Grand potential of free fermions on the hexagonal diamond lattice with two types of bond at T = 1

The infinite hexagonal diamond lattice has sites A, B, C and D in each cell (r₁,r₂,r₃). With a bare letter meaning cell 0, the bonds of type 1 are the translates of A–B, A–B(−1,0,0), A–B(0,−1,0), C–D, C–D(1,0,0) and C–D(0,1,0); those of type 2 are the translates of A–D(0,0,−1) and B–C. Spinless fermions hop with the one-particle matrix h, whose elements are −2 on type 1 and −1 on type 2, with site energies 1 on A and −1 on B, C, D measured from the chemical potential. With Boltzmann's constant 1, bound W = −1/4 − T ln 2 − Ω, where Ω is the grand potential per site.

Bounds are rounded outwards (lower ones down, upper ones up), and the gaps between them come from the printed numbers.

Over h's eigenvalues ε, Ω = ⟨ε⟩/2 − T⟨ln 2cosh(ε/2T)⟩. So W is the mean of g(x) = ln cosh((1/2)√x) over the spectrum of x = h². As a sum of T ln(1 + x/ν²) over Matsubara frequencies ν, g has derivatives of alternating sign. The largest absolute row sum of h is 8, so x ≤ 64.

Summing the squares in a row of hᵏ gives the diagonal of h²ᵏ.
At A, h²: 3×2² + 2×1² = 14; h⁴: 14² + 6×4² + 6×2² = 316; h⁶: 3×46² + 26² + 3×16² + 14² + 12² + 12×8² + 12×4² + 9×2² = 9128; h⁸: 316² + 6×152² + 6×88² + 12×32² + 2×24² + 18×16² + 2×12² + 12×8² + 18×4² = 304336.
At B, h²: 3×2² + 2×1² = 14; h⁴: 14² + 6×4² + 7×2² = 320; h⁶: 3×46² + 28² + 4×16² + 12² + 12×8² + 3×6² + 12×4² + 6×2² = 9392; h⁸: 320² + 6×152² + 3×96² + 3×88² + 80² + 12×32² + 7×24² + 18×16² + 2×12² + 6×8² + 18×4² = 320192.
At C, h²: 3×2² + 2×1² = 14; h⁴: 14² + 9×4² + 7×2² = 368; h⁶: 3×50² + 40² + 28² + 3×16² + 7×12² + 12×8² + 6×4² + 9×2² = 12560; h⁸: 368² + 3×180² + 6×168² + 6×88² + 80² + 3×64² + 18×32² + 7×24² + 18×16² + 2×12² + 6×8² + 15×4² = 495104.
At D, h²: 3×2² + 2×1² = 14; h⁴: 14² + 9×4² + 6×2² = 364; h⁶: 3×50² + 38² + 26² + 3×16² + 7×12² + 12×8² + 3×6² + 6×4² + 6×2² = 12392; h⁸: 364² + 3×180² + 6×168² + 3×96² + 3×88² + 3×64² + 18×32² + 2×24² + 18×16² + 2×12² + 12×8² + 15×4² = 487696.

For k = 0, 1, …, the moments mₖ = ⟨xᵏ⟩ begin 1, 14, 342, 10868, 401832, 16350224, 709988064, 32301660608. The means of (64 − x)xᵏ begin 50, 554, 11020, 293720, 9367024, 336426272.

A Gauss, Radau or Lobatto rule replaces the spectrum by a few weighted nodes with the same moments up to order K, fixing none, one or both ends of x's range as nodes. The others are the roots of a polynomial that is orthogonal under the weight which vanishes at those ends. The rule integrates a Hermite interpolant of g, whose remainder has one sign, so rules with a node at 0 give lower bounds and the others upper bounds.
K = 1: Lobatto gives (25/32) g(0) + (7/32) g(64), so W ≥ 0.723.
   Gauss gives g(14), so W ≤ 1.202.
K = 2: Radau gives (73/171) g(0) + (98/171) g(171/7), so W ≥ 1.023.
   Radau gives 0.94482 g(277/25) + (73/1323) g(64) ≈ 0.9509 + 0.1825, so W ≤ 1.134.
K = 3: Lobatto gives 0.3461 g(0) + 0.6314 g(5510/277) + 0.02250 g(64) ≈ 0 + 0.978 + 0.074, so W ≥ 1.052.
   Gauss, from the roots of 73x² − 3040x + 17594, gives 0.7458 g(6.946) + 0.25418 g(34.698) ≈ 0.5175 + 0.5731, so W ≤ 1.091.
K = 4: Radau, from the roots of 8797x² − 477198x + 4828280, gives 0.2394 g(0) + 0.622779 g(13.4557) + 0.13778 g(40.790) ≈ 0 + 0.72626 + 0.34471, so W ≥ 1.070.
   Radau, from the roots of 61021x² − 2145230x + 10320120, gives 0.6650 g(5.752) + 0.3256 g(29.40) + 0.009402 g(64) ≈ 0.3943 + 0.6585 + 0.0311, so W ≤ 1.084.
K = 5: Lobatto, from the roots of 143335x² − 6779642x + 58865160, gives 0.2036 g(0) + 0.6019220 g(11.45853) + 0.1898580 g(35.84074) + 0.0046594 g(64) ≈ 0 + 0.621599 + 0.437190 + 0.015410, so W ≥ 1.0741.
   Gauss, from the roots of 578041x³ − 40802166x² + 710629400x − 2276620416, gives 0.525326 g(4.1225) + 0.398728 g(21.0255) + 0.0759460 g(45.44) ≈ 0.23398 + 0.64182 + 0.20342, so W ≤ 1.0793.

Gaps are relative to the last row's midpoint, W ≈ 1.08, and some odd K are skipped.
K | W ≥ | W ≤ | gap/W
6 | 1.0763 | 1.0783 | 0.19%
7 | 1.07679 | 1.07756 | 0.071%
8 | 1.07710 | 1.07741 | 0.029%
10 | 1.077217 | 1.077267 | 0.0046%
12 | 1.0772352 | 1.0772439 | 0.00081%
14 | 1.0772383 | 1.0772399 | 0.00015%
These rules and 14 exact moments took 0.5 s. The high-temperature series begins 7/4 − 57/32 + 2717/720 − 94877/8960 ≈ −6.847, with growing terms. Over a range of T, K = 8 gives:
T | W ≥ | W ≤
4 | 0.412815 | 0.412816
2 | 0.723813 | 0.723815
1 | 1.07710 | 1.07741
1/2 | 1.3465 | 1.3524
1/4 | 1.498 | 1.518

Now reverse the hopping's sign on the A–B(−1,0,0) and A–B(0,−1,0) bonds.
At A, h²: 3×2² + 2×1² = 14; h⁴: 14² + 6×4² + 6×2² = 316; h⁶: 3×46² + 26² + 3×16² + 14² + 8×8² + 13×4² + 9×2² = 8744.
At B, h²: 3×2² + 2×1² = 14; h⁴: 14² + 6×4² + 7×2² = 320; h⁶: 3×46² + 28² + 4×16² + 8×8² + 3×6² + 13×4² + 6×2² = 9008.
At C, h²: 3×2² + 2×1² = 14; h⁴: 14² + 9×4² + 7×2² = 368; h⁶: 3×50² + 40² + 28² + 3×16² + 6×12² + 8×8² + 7×4² + 9×2² = 12176.
At D, h²: 3×2² + 2×1² = 14; h⁴: 14² + 9×4² + 6×2² = 364; h⁶: 3×50² + 38² + 26² + 3×16² + 6×12² + 8×8² + 3×6² + 7×4² + 6×2² = 12008.
The moments become 1, 14, 342, 10484, 362920, 13567504, …, first differing at m₃. With the same K for both models, it takes K = 5 to prove that this raises Ω, by W ≤ 1.07409 against the old bound to more digits, W ≥ 1.07419.